The terms of spin 1/2 of h⁷ with Coulomb repulsion on a sphere: a test of Hund's first rule by pair counting

Seven electrons occupy the 22 states of one l = 5 shell, without spin–orbit coupling. With n_λ the number of pairs of orbital angular momentum λ,
H = 100 n₀ + 24 n₁ + 26 n₂ + n₃ + 4 n₄ − 11 n₅ − 5 n₆ − 16 n₇ − 5 n₈ − 14 n₉ + 21 n₁₀,
scaled and rounded from Coulomb repulsion on a sphere's surface, less its monopole part. Bound E, the lowest of the 1,512 terms of spin 1/2, and compare it with the term that Hund's rules pick.

Bounds are rounded outwards (lower ones down, upper ones up), the certificate's collected terms down, and the distance to Hund's term up. Gaps and percentages come from the printed numbers.

Hund's term ⁸T occurs once and contains the determinant with m = 5, 4, 3, 2, 1, 0, −1 up. That has n₁ = 9/11, n₃ = 21/11, n₅ = 46/13, n₇ ≈ 5.79 and n₉ ≈ 8.95, so, from the unrounded numbers, E(⁸T) ≈ −235.23. Likewise m = 5, 4, 3, 2 up and m = 5, 4, 3 down is a ²(L = 26) state with n₅ = 21/26, n₆ = 21/34, n₇ ≈ 3.60, n₈ = 75/38, n₉ = 309/34 and n₁₀ ≈ 4.91, so, from the unrounded numbers, E ≤ −103.6.

Minimizing ⟨H⟩ over mean n_λ ≥ 0, under conditions that every state obeys, bounds E from below. Of the 21 pairs, spin 1/2 makes Y = n₁ + n₃ + n₅ + n₇ + n₉ = S(S + 1)/2 + 3·7·5/8 = 27/2 triplets. So E ≥ −253.5, at n₆ = 15/2 and n₇ = 27/2. The squares of the charge and spin multipoles of rank k ≤ 10 can't be negative: G_k = 7 + 2 Σ R_k n_λ ≥ 0 and G′_k = 21 + 2 (Σ_(λ odd) − 3 Σ_(λ even)) R_k n_λ ≥ 0, with the 6j symbol R_k = 11(−1)^λ{5 5 λ; 5 5 k}. With v particles unpaired (the seniority), the quasi-spin Casimir gives n₀ = (7 − v)(17 − v)/44. The levels divide into 1 with v = 1, 29 with v = 3, 283 with v = 5 and 1,199 with v = 7, so n₀ ≤ 24/11.

Each step imposes the violated condition that raises the bound most. Bounds come from the unrounded minima.
1. G₂ = 7 + (390 n₀ + 351 n₁ + 277 n₂ + 176 n₃ + 60 n₄ − 55 n₅ − 149 n₆ − 198 n₇ − 174 n₈ − 45 n₉ + 225 n₁₀)/195 is −12.4 there. Imposing G₂ ≥ 0 gives E ≥ −211.0, at n₄ ≈ 1.722, n₆ ≈ 5.778 and n₉ = 27/2. In its place, G₆ (which was −4.4) would give no gain and G′₇ (which was −5.3) would give no gain.
2. G₄ = 7 + (234 n₀ + 156 n₁ + 36 n₂ − 69 n₃ − 107 n₄ − 60 n₅ + 36 n₆ + 96 n₇ + 36 n₈ − 108 n₉ + 36 n₁₀)/117 is −5.26 there. Imposing G₄ ≥ 0 gives E ≥ −191.0, at n₃ ≈ 2.54, n₆ = 15/2, n₇ ≈ 1.32 and n₉ ≈ 9.63. In its place, G₅ (which was −4.3) would give −208.4, G′₃ (which was −7.7) would give −209.2 and G₃ (which was −0.061) would give −210.9.
3. G′₃ = 21 + (2730 n₀ − 728 n₁ + 1232 n₂ − 43 n₃ − 805 n₄ + 420 n₅ − 1036 n₆ + 56 n₇ + 924 n₈ − 420 n₉ − 900 n₁₀)/455 is −5.0 there. Imposing G′₃ ≥ 0 gives E ≥ −189.3, at n₃ ≈ 2.66, n₆ ≈ 6.35, n₇ ≈ 1.30, n₈ ≈ 1.15 and n₉ ≈ 9.54. In its place, G₅ (which was −1.8) would give −189.5.
Now all 21 hold. For a certificate, subtract the conditions with rounded multipliers, collect terms, and give all 21 pairs the lowest coefficient:
H ≥ H − 11.81 G₂ − 3.958 G₄ − 0.3516 G′₃ + 10.91 (Y − 27/2)
≥ −265.045 + 66.354 n₀ + 8.937 n₁ + 7.053 n₂ + 3.618 n₃ + 4.607 n₄ + 4.946 n₅ + 3.606 n₆ + 3.610 n₇ + 3.606 n₈ + 3.613 n₉ + 6.850 n₁₀
≥ −265.045 + 21·3.606 ≥ −189.4. The unrounded certificate, which isn't printed, proves the stronger −189.3.

The best S = 1/2 vector in 2,936 determinants, with n_λ ≈ 0.03, 0.25, 0.31, 0.73, 0.99, 1.45, 2.10, 3.41, 2.57, 7.66, 1.49, gives E ≤ −147.5. Its excess of 41.9 over −189.4 comes from the certificate's terms (multiplier times value in the unrounded state), led by 11.81·1.11 for G₂ (31%), 3.958·3.04 for G₄ (29%), 3.244·1.49 for n₁₀ (12%), 0.3516·12.0 for G′₃ (10%) and 62.748·0.0330 for n₀ (5%). The linear program (7 ms) leaves a gap of 48% of 87.8, that vector's distance to ⁸T. For O cubic in the fermion operators, O†O + OO† ≥ 0 has no three-body part. These T1 and T2 conditions (0.2 s) raise the bound to −165.8 (gap 21%).
So 69.4 ≤ E − E(⁸T) ≤ 87.8, with the lower bound from the run with T1 and T2, whose own certificate isn't printed. The terms of spin 1/2 obey Hund's first rule, as is proved from step 1 on.

Lower and upper bounds on the lowest term of each spin, measured from ⁸T:
S | how many | linear program | + T1, T2 | at most
7/2 | 24 | −27.5 | −14.1 | 0.0
5/2 | 286 | 5.7 | 24.2 | 41.8
3/2 | 1,114 | 29.6 | 52.4 | 71.3
1/2 | 1,512 | 45.9 | 69.4 | 87.8
The ground state has S = 7/2, and a change of spin costs at least 24.2.